The ground-state spin of Mn₁₁ as a strip of 9 edge-sharing triangles

Sites 1, 4, 5, 7, 8, 11 are Mn³⁺ (s = 2); sites 2, 3, 6, 9, 10 are Mn²⁺ (s = 5/2). H = Σ J Sᵢ·Sⱼ over 19 bonds (model values, cm⁻¹):
J = 20 on 5–7
J = 10 on 1–2, 3–4, 5–6, 6–7, 8–9, 10–11
J = −8 on 4–5, 7–8
J = 2 on 1–3, 2–3, 2–4, 3–5, 4–6, 6–8, 7–9, 8–10, 9–10, 9–11
Without diagonalizing, which total spin from 1/2 to 49/2 has the least energy E(S)? M is the total Sᶻ.

Bounds are rounded outwards (lower ones down, upper ones up). Differences and the percentage come from the printed bounds.

Lieb–Mattis fails on the loop 1–2–3–1, with its 3 antiferromagnetic bonds. A best collinear state turns 2, 3, 7, 8, 11 down and frustrates 2–3, 4–6, 5–6, 9–10, for an energy −549 + 2×85 = −379 and |M| = 5/2. A matrix-product state certifies E(5/2) ≤ −489.61. Any sector with a lower bound above that is out.

Split H − 29M into solvable pieces, whose minima add up to a lower bound. S(A) sums the spins on the sites A, and a ⊗ b → c gives the sizes of two spins and of their sum. M′ is a piece's own M:
  8 S₁·S₂ − 20M′ is least at 2 ⊗ 5/2 → 3/2: 8×(−5.5) − 20×(3/2) = −74; likewise S₁₀·S₁₁
  8 S₃·S₄ − 20M′ is least at 5/2 ⊗ 2 → 3/2: 8×(−5.5) − 20×(3/2) = −74; likewise S₈·S₉
  −8 S₄·S₅ is least at 2 ⊗ 2 → 4: 8×(−4) = −32; likewise S₇·S₈
  2 S₄·S₆ − 3M′ is least at 2 ⊗ 5/2 → 1/2: 2×(−7) − 3×(1/2) = −15.5; likewise S₆·S₈
  6 S₅·S₇ − 6M′ is least at 2 ⊗ 2 → 0: 6×(−6) − 6×0 = −36
  2 S₅·S(3,7) is least at 2 ⊗ 9/2 → 5/2: 2×(−11) = −22; likewise S₇·S(5,9)
  0.5 S(1,2,3)² − 3M′ is least at spin 2: 0.5×6 − 3×2 = −3; likewise S(9,10,11)²
  0.5 S(2,3,4)² − 2M′ is least at spin 1: 0.5×2 − 2×1 = −1; likewise S(8,9,10)²
  5 S(5,6,7)² − 23M′ is least at spin 3/2: 5×3.75 − 23×(3/2) = −15.75
  S(1,4)·S(2,3) − 4M′ is least at 4 ⊗ 5 → 3: −19 − 4×3 = −31; likewise S(8,11)·S(9,10)
Bonds in several pieces get their full J: 8 + 2×1 = 10 on 1–2, 3–4; 2×1 = 2 on 1–3, 2–3, 2–4; 10 + 6 + 2×2 = 20 on 5–7 (and bonds equivalent by symmetry). The pieces' fields total 20 + 4 + 3 = 27 on 1, 11; 20 + 4 + 3 + 2 = 29 on 2, 3, 4, 8, 9, 10; 23 + 6 = 29 on 5, 7; 23 + 2×3 = 29 on 6. The field missing on single spins costs at most 2×2×2 = 8. Subtract the squares' s(s+1) terms, 150.75. The sum is −2×74 − 2×74 − 2×32 − 2×15.5 − 36 − 2×22 − 2×3 − 2×1 − 15.75 − 2×31 − 8 − 150.75 = −715.5, so at M = S, E(S) ≥ −715.5 + 29S. That reaches −489.61 at S ≈ 7.79, and excludes S ≥ 17/2.

A moment bound minimizes ⟨H⟩ requiring only ⟨O†O⟩ ≥ 0 for spin polynomials O of a given degree (at degree 3, scalars and vectors on connected sites), and that S² acts as S(S+1) in the moments used. Optimality adds two facts about a sector's lowest state: ⟨[H, Sᵢ·Sⱼ×Sₖ]⟩ = 0, and ⟨[O, [H, O]]⟩ ≥ 0 for O = Σ c Sᵢ·Sⱼ. Certified bounds on E(S) (costs are for S = 5/2), with a dash where one wasn't run:
S | multiplets | degree 1 (30 moments, <0.1 s) ≥ | degree 2 (820, 2 s) ≥ | + optimality (820, 3 s) ≥ | + degree 3 (3981, 33 s) ≥ | trial ≤
1/2 | 320,805 | −589.82 | −492.23 | −491.49 | −488.21 | –
3/2 | 609,740 | −591.98 | −494.26 | −493.43 | −490.12 | −489.30
5/2 | 839,960 | −591.05 | −494.40 | −493.52 | −490.19 | −489.61
7/2 | 993,620 | −586.28 | −489.55 | −488.59 | −485.11 | −484.43
9/2 | 1,064,001 | −577.62 | −478.94 | – | – | –
11/2 | 1,055,460 | −565.53 | −464.33 | – | – | –
13/2 | 981,420 | −550.32 | −446.51 | – | – | –
15/2 | 861,030 | −532.18 | −425.70 | – | – | –
The spins not listed are already excluded.

Degree 1 removes none; degree 2 removes S = 7/2 to 15/2; optimality removes none; degree 3 removes S = 1/2. E(5/2) is enclosed to 0.58 cm⁻¹ (0.12% of 489.61). The bounds don't decide between S = 3/2 and 5/2. The trial energy for S = 3/2 is 0.31 cm⁻¹ above that for 5/2, and E(3/2) is enclosed to 0.82.

Uncertified mean ⟨Sᶻᵢ⟩ at M = S = 5/2 in the last relaxation (trial state in brackets): −0.80 (−0.80) on {1,11}, 1.26 (1.27) on {2,10}, 1.07 (1.07) on {3,9}, −0.80 (−0.79) on {4,8}, −0.48 (−0.47) on {5,7}, 1.98 (1.97) on {6}. Over all sites they add up to M, apart from rounding.